Twelve strictly correlated electrons in an exponential cloud

In continuous three-dimensional space, twelve electrons have a density ρ ∝ exp(−2r). Pairs at distance d repel with w = 1/√(d² + 1). V is the least mean repulsion of any plan, a joint distribution of the 12 positions with density ρ.

Bounds on V are rounded outwards (lower ones down, upper ones up), and percentages come from the printed numbers.

A first bound uses only ∫r²ρ = 12·3 = 36. As Σ_{i<j} d² = 12Σ|r_i|² − |Σr_i|², the mean d² of the 66 pairs is at most (2/11)·36 ≈ 6.55, and since w is falling and convex in d², V is at least 66 times w at that d²: V ≥ 24.0.

Upper bounds. The mean number N(r) within r is 1, 2, … at r = 0.508, 0.700, 0.864, 1.02, 1.17, 1.34, 1.51, 1.72, 1.96, 2.28, 2.79. Cut ρ into 2400 thin shells of equal weight, deal them into 200 equally likely configurations, optimize each one's angles and rotate it at random. Placing electrons at N(r) = t, 1 + t, 2 + t, … for 0 < t < 1 gives V ≤ 28.9949, the zigzag t, 2 − t, 2 + t, 4 − t, 4 + t, … gives 28.9668, and annealing the deal gives 28.9635 (8 s).

Lower bounds. Suppose w ≥ g = u(r) + u(r′) + Σ_{l≤L} K_l(r, r′) P_l(cos θ) at all radii and mutual angles θ, where each kernel K_l is positive semidefinite. Summed over all pairs and self-pairs, its term is a sum of squared multipole moments, which average at least those of ρ (zero for l > 0). So V ≥ 11∫ρu + ½∬ρρK₀ − ½Σ∫ρK_l(r, r). A semidefinite program finds g in 20 radial splines, and interval arithmetic checks it everywhere, lowering it slightly where needed. Gaps to the best plan are relative to its repulsion:
L | unknowns | V ≥ | gap | time | g at r = r′ = 1.3
0 | 210 | 23.2534 | 20% | 4 s | 0.359
1 | 420 | 28.1958 | 2.7% | 7 s | 0.476 + 0.159 cos θ
2 | 630 | 28.8210 | 0.49% | 11 s | 0.503 + 0.196 cos θ + 0.052 P₂
3 | 840 | 28.9537 | 0.034% | 11 s | 0.515 + 0.216 cos θ + 0.076 P₂ + 0.019 P₃
4 | 1050 | no gain | 0.034% | 17 s | 0.515 + 0.216 cos θ + 0.076 P₂ + 0.019 P₃
Terms of g under 0.0005 in size are left out.

So 28.9537 ≤ V ≤ 28.9635. What follows is uncertified.

The bound's derivative approximates the Kantorovich potential v = δV/δρ; a trap −v would balance the repulsion. The last three columns are averages over the best plan, for an electron at r and for the count within r:
r | N(r) | ρ | v − v(3.9) | outward force | distance to nearest neighbour | count's variance
0.26 | 0.19 | 2.3 | 3.97 | 0.54 | 0.90 | 0.15
0.41 | 0.60 | 1.7 | 3.87 | 0.81 | 0.88 | 0.24
0.67 | 1.83 | 1.0 | 3.60 | 1.2 | 0.98 | 0.38
0.86 | 2.98 | 0.68 | 3.36 | 1.4 | 1.0 | 0.40
1 | 3.88 | 0.52 | 3.16 | 1.5 | 1.0 | 1.14
1.2 | 5.16 | 0.35 | 2.86 | 1.5 | 1.1 | 1.16
1.4 | 6.37 | 0.23 | 2.55 | 1.5 | 1.3 | 0.91
1.7 | 7.92 | 0.13 | 2.11 | 1.4 | 1.5 | 1.28
2 | 9.14 | 0.070 | 1.70 | 1.3 | 1.7 | 0.29
2.4 | 10.29 | 0.031 | 1.22 | 1.1 | 2.0 | 0.42
3.1 | 11.36 | 0.0078 | 0.556 | 0.82 | 2.5 | 0.23
3.9 | 11.81 | 0.0016 | 0 | 0.59 | 3.1 | 0.16

How closely the rounded series for g follow w at r = r′ = 1.3:
θ | w | L = 1 | L = 2 | L = 3
15° | 0.947 | 0.630 | 0.739 | 0.807
30° | 0.830 | 0.614 | 0.705 | 0.756
45° | 0.709 | 0.588 | 0.655 | 0.683
60° | 0.610 | 0.556 | 0.595 | 0.605
75° | 0.534 | 0.517 | 0.533 | 0.534
90° | 0.478 | 0.476 | 0.477 | 0.477
105° | 0.436 | 0.435 | 0.431 | 0.435
120° | 0.406 | 0.397 | 0.399 | 0.406
150° | 0.370 | 0.338 | 0.366 | 0.369
180° | 0.359 | 0.317 | 0.359 | 0.356

Each program's dual is a relaxed pair distribution. In any plan 12 + 2⟨Σ_{i<j} P_l(cos θ)⟩ is a mean square, but these distributions need to keep it nonnegative only for l ≤ L:
l | L = 1 | L = 2 | L = 3 | plan
1 | 0.3 | 0.1 | 0.1 | 0.1
2 | −50 | 2.2 | 0.7 | 1.6
3 | 28 | −40 | 4 | 4
4 | 53 | 60 | 6 | 3
5 | −6 | −0.5 | 31 | 33
6 | −15 | 36 | 14 | 12

Some of the plan's configurations, as radii and angles from the outermost, with their repulsion before rounding:
3.1 at 0°, 2.8 at 164°, 2.0 at 100°, 1.8 at 86°, 1.8 at 84°, 1.2 at 58°, 1.1 at 56°, 1.1 at 131°, 1.1 at 129°, 0.79 at 36°, 0.75 at 125°, 0.21 at 92°: repulsion 29.0
4.1 at 0°, 2.2 at 153°, 2.0 at 118°, 1.7 at 80°, 1.7 at 79°, 1.4 at 62°, 1.4 at 60°, 1.0 at 129°, 1.0 at 127°, 0.85 at 19°, 0.57 at 110°, 0.31 at 85°: repulsion 28.8
4.7 at 0°, 2.1 at 145°, 2.0 at 128°, 1.6 at 76°, 1.6 at 74°, 1.5 at 66°, 1.5 at 64°, 1.0 at 129°, 0.95 at 126°, 0.87 at 9°, 0.50 at 103°, 0.38 at 90°: repulsion 28.7
4.1 at 0°, 2.2 at 136°, 2.1 at 132°, 1.6 at 75°, 1.6 at 73°, 1.5 at 67°, 1.4 at 64°, 1.1 at 136°, 0.93 at 124°, 0.81 at 9°, 0.46 at 102°, 0.44 at 99°: repulsion 28.9
3.6 at 0°, 2.3 at 132°, 2.3 at 129°, 1.6 at 75°, 1.6 at 73°, 1.4 at 66°, 1.4 at 64°, 1.2 at 138°, 0.97 at 126°, 0.72 at 10°, 0.49 at 108°, 0.46 at 106°: repulsion 29.0